Intermediate Hamiltonians for a Coulomb potential with core polarization

In the continuum in three dimensions, H = −½∇² + V(r) in atomic units, with V(r) = −1/r − 3/(r² + 4)². Bound the lowest level E with ℓ = 2 and with ℓ = 3, by splitting off a solvable Coulomb Hamiltonian H₀ and projecting the rest on N functions. Errors, in brackets, are relative to the binding energy.

Bounds are rounded outwards (lower ones down, upper ones up), and the Sturmians' κ and Z in the safe direction. Errors come from the printed numbers.

Write H = H₀ + W with W > 0. By Cauchy–Schwarz, W ≥ Σ|i⟩(B⁻¹)ᵢⱼ⟨j| for any N functions, where Bᵢⱼ = ⟨i|1/W|j⟩. Bazley takes H₀'s lowest eigenstates, so the levels are bounded below by those of an N×N matrix, but capped at the first level of H₀ that is left out. Ritz's upper bound uses ⟨i|W|j⟩ in place of B⁻¹. Integrals and eigenvalues are enclosed in interval arithmetic, and errors are measured from the middle of a validated node count's interval. The tables give that matrix's lowest eigenvalue, the cap, and the resulting bounds.

For ℓ = 2, −0.056575155 < E < −0.056575154, and the next level is between −0.031687 and −0.031686. The base potential −1.2/r leaves W = 0.2/r − 3/(4 + r²)². H₀'s levels begin −0.08, −0.045 and −0.0288, and its first two reduced radial functions are r³e^(−2r/5) and (1 − r/10)r³e^(−3r/10). In the first, ⟨1/W⟩ ≈ 45.0596, whose inverse 0.0221928 replaces ⟨W⟩ ≈ 0.0249358. For N = 2, with normalized functions, B ≈ [[45.05956, −13.58234], [−13.58234, 88.05058]] and B⁻¹ ≈ [[0.0232751, 0.00359032], [0.00359032, 0.0119109]].
N | matrix's lowest | cap | lower | Ritz | lower, next level
1 | −0.05781 | −0.045 | −0.0579 (2.3%) | −0.0550 (2.8%) | −0.0450 (42%)
2 | −0.057258 | −0.0288 | −0.05726 (1.2%) | −0.05626 (0.56%) | −0.03256 (2.8%)
3 | −0.057106 | −0.02 | −0.05711 (0.95%) | −0.05639 (0.33%) | −0.03227 (1.8%)
4 | −0.057039 | −18/1225 | −0.05704 (0.82%) | −0.05643 (0.26%) | −0.03217 (1.5%)
6 | −0.0569802 | −2/225 | −0.05699 (0.73%) | −0.05646 (0.20%) | −0.03209 (1.3%)

The deeper base −3/r, tuned for N = 6, has the levels −0.5, −9/32 and −0.18. In its lowest state, ⟨1/W⟩ ≈ 1.78567, whose inverse 0.560014 replaces ⟨W⟩ ≈ 0.645866. For N = 2, with normalized functions, B ≈ [[1.78567, −0.555998], [−0.555998, 3.51702]] and B⁻¹ ≈ [[0.589007, 0.0931148], [0.0931148, 0.299052]].
N | matrix's lowest | cap | lower | Ritz | lower, next level
1 | 0.0600 | −9/32 | −0.282 (398%) | 0.146 (358%) | −0.282 (790%)
2 | −0.04628 | −0.18 | −0.180 (218%) | −0.0410 (28%) | −0.180 (468%)
3 | −0.056146 | −1/8 | −0.1250 (121%) | −0.05575 (1.5%) | −0.1250 (294%)
4 | −0.05658265 | −9/98 | −0.0919 (62%) | −0.056559 (0.029%) | −0.0919 (190%)
6 | −0.05658455 | −1/18 | −0.0565846 (0.017%) | −0.056562 (0.023%) | −0.0556 (75%)
The cap sets the lower bound on E at N = 1, 2, 3 and 4.

Bound Coulomb states are not complete, but the Sturmians Sₙ, which are r³ e^(−κr) times Laguerre polynomials orthonormal in the weight 1/r, are. With a base −Z/r, they make H₀ + ½κ² diagonal, with entries κ(n + 3) − Z for n = 0, 1, …. Projecting W on Sₙ/r then proves E ≥ −½κ² if that diagonal plus B⁻¹ is positive, and no omitted entry is negative. Any Z ≥ 1.2 keeps W positive, and Z is taken about as large as the omitted entries allow. The Ritz column uses its own κ, at which −½κ² is its result. For N = 1, κ = 0.336458 and Z = 1.34 give the entries −0.330626 and 0.005832, and B⁻¹ ≈ 0.33062627 lifts the first to 2.7×10⁻⁷. For N = 2, κ = 0.336392 and Z = 1.68 give the entries −0.670824, −0.334432 and 0.00196. Then B ≈ [[1.4904563, 0.019115460], [0.019115460, 1.4987781]], and the sum [[0.00022124, −0.0085585], [−0.0085585, 0.33289]] has determinant 4.0×10⁻⁷.
N | κ | Z | lower | Sturmian Ritz | time
1 | 0.336458 | 1.34 | −0.056602 (0.047%) | −0.056535 (0.071%) | 90 ms
2 | 0.336392 | 1.68 | −0.0565798 (0.0082%) | −0.056561 (0.025%) | 0.3 s
3 | 0.3363817 | 2.01 | −0.0565764 (0.0022%) | −0.0565696 (0.0098%) | 0.5 s
4 | 0.3363795 | 2.3 | −0.05657559 (0.00077%) | −0.0565731 (0.0036%) | 0.7 s
From below, two Sturmians beat the best result with six bound states.

For ℓ = 3, −0.031349168 < E < −0.031349167, and the next level is between −0.020056 and −0.020055. With the base −1.2/r, H₀'s levels begin −0.045, −0.0288 and −0.02, and its first two reduced radial functions are r⁴e^(−3r/10) and (1 − 3r/50)r⁴e^(−6r/25). In the first, ⟨1/W⟩ ≈ 75.4502, whose inverse 0.0132538 replaces ⟨W⟩ ≈ 0.0148071. For N = 2, with normalized functions, B ≈ [[75.45023, −21.96424], [−21.96424, 131.4796]] and B⁻¹ ≈ [[0.0139313, 0.00232728], [0.00232728, 0.00799452]].
N | matrix's lowest | cap | lower | Ritz | lower, next level
1 | −0.031746 | −0.0288 | −0.03175 (1.3%) | −0.0301 (4.0%) | −0.0288 (44%)
2 | −0.031572 | −0.02 | −0.03158 (0.74%) | −0.03119 (0.51%) | −0.02031 (1.3%)
3 | −0.031515 | −18/1225 | −0.03152 (0.54%) | −0.031268 (0.26%) | −0.02028 (1.1%)
4 | −0.031489 | −9/800 | −0.03149 (0.45%) | −0.031290 (0.19%) | −0.02023 (0.87%)
6 | −0.031466 | −0.0072 | −0.03147 (0.39%) | −0.031306 (0.14%) | −0.02020 (0.72%)

The deeper base −2.5/r, tuned for N = 6, has the levels −25/128, −1/8 and −25/288. In its lowest state, ⟨1/W⟩ ≈ 4.82745, whose inverse 0.207149 replaces ⟨W⟩ ≈ 0.231902. For N = 2, with normalized functions, B ≈ [[4.82745, −1.40788], [−1.40788, 8.41395]] and B⁻¹ ≈ [[0.217776, 0.0364398], [0.0364398, 0.124948]].
N | matrix's lowest | cap | lower | Ritz | lower, next level
1 | 0.01184 | −1/8 | −0.1250 (299%) | 0.0366 (217%) | −0.125 (523%)
2 | −0.02693 | −25/288 | −0.0869 (177%) | −0.0247 (21%) | −0.0869 (333%)
3 | −0.031139 | −25/392 | −0.0638 (104%) | −0.03097 (1.2%) | −0.0638 (218%)
4 | −0.031348428 | −25/512 | −0.0489 (56%) | −0.0313460 (0.010%) | −0.0489 (144%)
6 | −0.031349536 | −1/32 | −0.03134954 (0.0012%) | −0.03134866 (0.0016%) | −0.0313 (56%)
The cap sets the lower bound on E at N = 1, 2, 3 and 4.

With Sturmians, the entries are κ(n + 4) − Z. For N = 1, κ = 0.2504004 and Z = 1.25 give the entries −0.2483984 and 0.002002, and B⁻¹ ≈ 0.2483987 lifts the first to 3.0×10⁻⁷. For N = 2, κ = 0.25039728 and Z = 1.5 give the entries −0.49841088, −0.2480136 and 0.00238368. Then B ≈ [[2.0063571405, 0.0062854107066], [0.0062854107066, 2.0101031659]], and the sum [[9.75296×10⁻⁶, −0.00155852], [−0.00155852, 0.249478]] has determinant 4.2×10⁻⁹.
N | κ | Z | lower | Sturmian Ritz | time
1 | 0.2504004 | 1.25 | −0.0313502 (0.0033%) | −0.0313481 (0.0034%) | 0.1 s
2 | 0.25039728 | 1.5 | −0.03134940 (0.00074%) | −0.03134872 (0.0014%) | 0.4 s
From below, two Sturmians beat the best result with six bound states.